Rydberg blockade on a ring of 35, at detuning Δ = 0.5

35 atoms are numbered around a ring, and neighbours are blockaded. No such pair may be doubly excited. In units of half the Rabi frequency, H = −Σ σˣᵢ − Δk on the allowed configurations, where k counts excited atoms and Δ = 0.5. Bound the lowest energy E₀.

Bounds, including those on Hψ/ψ, ⟨k⟩ and the cliques' levels, are rounded outwards (lower ones down, upper ones up). Widths come from the printed bounds.

Keeping the blockade only inside the cliques {1,35}, {2,3}, {4,5}, {6,7}, {8,9}, {10,11}, {12,13}, {14,15}, {16,17}, {18}, {19,20}, {21,22}, {23,24}, {25,26}, {27,28}, {29,30}, {31,32}, {33,34} enlarges the space, which can only lower the energy. Each clique is then a superatom whose drive grows as √size, with lowest level −(0.5 + √(0.25 + 4×2))/2 > −1.687 and −(0.5 + √(0.25 + 4×1))/2 > −1.281, so E₀ ≥ −17×1.687 − 1.281 = −29.96. Keeping it inside the larger parts {1…17} and {18…35}, with 4181 and 6765 states, certified diagonalization gives E₀ ≥ −12.534 − 13.245 = −25.779.

Off-diagonal elements are ≤ 0, so E₀ ≥ min Hψ/ψ for any ψ > 0 (Barta). The N(k) configurations with k excitations leave at most F(k) atoms free to be excited. Take ψ = 0.83ᵏ. Then Hψ/ψ (last column) is lowest for an excited set that leaves the most free:
k | N | F | −k/0.83 − 0.5k − 0.83F ≥
0 | 1 | 35 | −29.05
1 | 35 | 32 | −28.27
2 | 560 | 30 | −28.31
3 | 5425 | 28 | −28.36
4 | 35,525 | 26 | −28.4
5 | 166,257 | 24 | −28.45
6 | 573,300 | 22 | −28.49
7 | 1,480,050 | 20 | −28.54
8 | 2,877,875 | 18 | −28.58
9 | 4,206,125 | 16 | −28.63
10 | 4,576,264 | 14 | −28.67
11 | 3,640,210 | 12 | −28.72
12 | 2,057,510 | 10 | −28.76
13 | 791,350 | 8 | −28.81
14 | 193,800 | 6 | −28.85
15 | 27,132 | 4 | −28.9
16 | 1785 | 2 | −28.94
17 | 35 | 0 | −28.99
So this ψ gives E₀ ≥ −29.05. From above, ψ = 0.75ᵏ weights the rows by N×0.5625ᵏ ≈ 1, 19.7, 177, 966, 3557, 9363, 18,160, 26,371, 28,844, 23,713, 14,512, 6493, 2064, 447, 61.5, 4.85, 0.179, 0.00198. The unrounded weights give ⟨k⟩ ≥ 7.792, so E₀ ≤ −(0.5 + 2/0.75)⟨k⟩ ≤ −24.67.

Now let ψ be any function of k. Barta gives E₀ ≥ −28.67 if every ratio r(k) = ψ(k+1)/ψ(k) has F(k)r(k) ≤ 28.67 − 0.5k − k/r(k−1). Rounding each down:
  r(0) = 28.67/35 → 0.819
  r(1) = (28.67 − 0.5 − 1/0.819)/32 → 0.842
  r(2) = (28.67 − 1 − 2/0.842)/30 → 0.843
  r(3) = (28.67 − 1.5 − 3/0.843)/28 → 0.843
  then 0.843, 0.843, 0.843, 0.843, 0.843, 0.843, 0.843, 0.843, 0.843, 0.843, 0.843, 0.844, 0.856
and finally 28.67 − 8.5 − 17/0.856 ≈ 0.31 ≥ 0. This is a tridiagonal eigenproblem with squared off-diagonals (k+1)F(k) = 35, 64, 90, 112, 130, 144, 154, 160, 162, 160, 154, 144, 130, 112, 90, 64, 34. Rayleigh's upper bound replaces F(k) by its mean (k+1)N(k+1)/N(k), giving 35, 64.0, 87.2, 105, 117, 124, 127, 124, 118, 109, 96.3, 81.4, 65.0, 48.0, 31.5, 16.8, 5.67.

Barta's and Rayleigh's bounds, each optimized separately, with parameters counted after symmetry and widths relative to the 16.19 that driving provably gains below −8.5:
  ψ(k), from the two tridiagonal eigenvalues (17 parameters): [−28.67, −24.69], 25%
The larger parts do better from below, and narrow that to [−25.779, −24.69], 6.7%.

Elsewhere ψ(k) gives [−7.69, −7.54] at Δ = −4, [−24.05, −21.02] at Δ = 0, [−46.45, −39.98] at Δ = 2 and [−341.70, −340.28] at Δ = 20. For large Δ the ends approach −17Δ − 34/Δ and −17Δ − 5.67/Δ.